Can He₂H₂⁵⁺ as a trapezoid hold together at any size?

Nuclei 1,2 (charge 2) are at height z = 0, 0.5a from the z axis, at azimuths 0° and 180°; nuclei 3,4 (charge 1) are at height z = 1.2a, a from the z axis, at azimuths 0° and 180°. They are held fixed. An electron in ℝ³, at distances r₁, …, r₄ from them, has H = −½Δ − 2/r₁ − 2/r₂ − 1/r₃ − 1/r₄ in atomic units. Does its ground energy E(a), plus the nuclear repulsion, ever fall below He⁺'s −2? If the charges are multiplied by t, below which t* does some size fall under the scaled atom's −2t²?

Bounds are rounded outwards (lower ones down, upper ones up), with coefficients of −1/a² rounded up and sizes after "up to" rounded down. The gap comes from the printed bounds.

The point group C₂v makes the sites within {1,2} and {3,4} equivalent. The repulsion is u/a with u = 4/1 + 4/1.3 + 4/1.92 + 1/2, which with exact distances is between 9.65 and 9.66. So He₂H₂⁵⁺ can be bound only where B = a(−2 − E) exceeds u.

Large a. For any vector field F, ‖∇ψ + Fψ‖² ≥ 0 shows that E is above the least value of W = potential + ½div F − ½F². Take F radial, of size Z(1 − r²/(0.5a)²), within 0.5a of each nucleus Z, and zero elsewhere. There the other charges Z′, at distances xa, attract by at most Φ/a + Gr/a², with Φ = Σ Z′/x and G = Σ Z′/(x(x − 0.5)). So W ≥ −Z²/2 − Φ/a − Gr/a² + (Z²r²/2 − 2Zr)/(0.5a)². Minimizing over r leaves −Z²/2 − Φ/a − (2 + 0.25G/Z)²/(0.5a²). Outside, W is harmonic, and it jumps up on leaving a sphere, so it is no lower. With exact distances and Φ and G rounded up, E is above the least of these:
site 1: Φ = 2/1 + 1/1.3 + 1/1.92 ≈ 3.29 and G = 2/(1×0.5) + 1/(1.3×0.8) + 1/(1.92×1.42) ≈ 5.33, giving −2 − 3.29/a − 14.3/a²;
site 3: Φ = 2/1.3 + 2/1.92 + 1/2 ≈ 3.08 and G = 2/(1.3×0.8) + 2/(1.92×1.42) + 1/(2×1.5) ≈ 2.99, giving −0.5 − 3.08/a − 15.1/a².

Small a. E rises with a (Lieb–Simon) from the united atom's −18, so B ≤ u up to a = 9.65/16 ≥ 0.6. Birman–Schwinger floors carry that on. They keep 2 shells of Sturmians a site, and overstate the attraction by giving all later shells the next one's strength, 1/3:
E(0.6) ≥ −7.96 covers a ≤ 9.65/5.96, so up to 1.6.
E(1.6) ≥ −5.72 covers a ≤ 9.65/3.72, so up to 2.5.
From 2.5 on, the large-a formula gives B ≤ 9.1 ≤ 9.65. So no size of this He₂H₂⁵⁺ is bound. With 1 shell the steps only get to 1.5. It takes 2 steps with 2 shells (20 ms) and 2 steps with 3 shells (20 ms).

Charges times t, at size a/t, have t² times the energy and t³ times the repulsion, so t* = sup B/u. (Below it the cluster beats one atom and bare nuclei, though it may still break up in other ways.) The floors below use 13 shells, or where starred Neumann bracketing with a sphere around each nucleus. Between rows E rises, and a²E lies above its chord, being a minimum of functions linear in a. That gives a ceiling on B throughout the stretch from the row before. The last column, from Gaussians, is uncertified.
a | E ≥ | B ≤ | B ≤, throughout | B ≈
0.25 | −11.62 | 2.41 | 2.91 | 2.40
0.5 | −8.423 | 3.22 | 3.22 | 3.21
0.75 | −6.757 | 3.57 | 3.57 | 3.56
1 | −5.728 | 3.73 | 3.73 | 3.72
1.25 | −5.027 | 3.79 | 3.80 | 3.77
1.5 | −4.521 | 3.79 | 3.81 | 3.77
2 | −3.849 | 3.70 | 3.82 | 3.66
2.5 | −3.442 | 3.61 | 3.72 | 3.54
3 | −3.187 | 3.57 | 3.64 | 3.44
4 | −2.909 | 3.64 | 3.75 | 3.33
5 | −2.774 | 3.87 | 3.90 | 3.30
6 | −2.702 | 4.22 | 4.22 | 3.29
7.5 | −2.647 | 4.86 | 4.86 | 3.29
10 | −2.450* | 4.50 | 5.05 | 3.29
Beyond 10, the large-a formula gives B ≤ 4.72. At a = 1.25 a Sturmian trial function has E ≤ −5.008, so B reaches 3.76. The ceiling 5.05 comes from 7.5 ≤ a ≤ 10, where B is really about 3.29, so most of the slack there is in the floors. So 3.76/9.66 ≤ t* ≤ 5.05/9.65, or t* is in [0.389, 0.524], a gap of 35% of the lower end.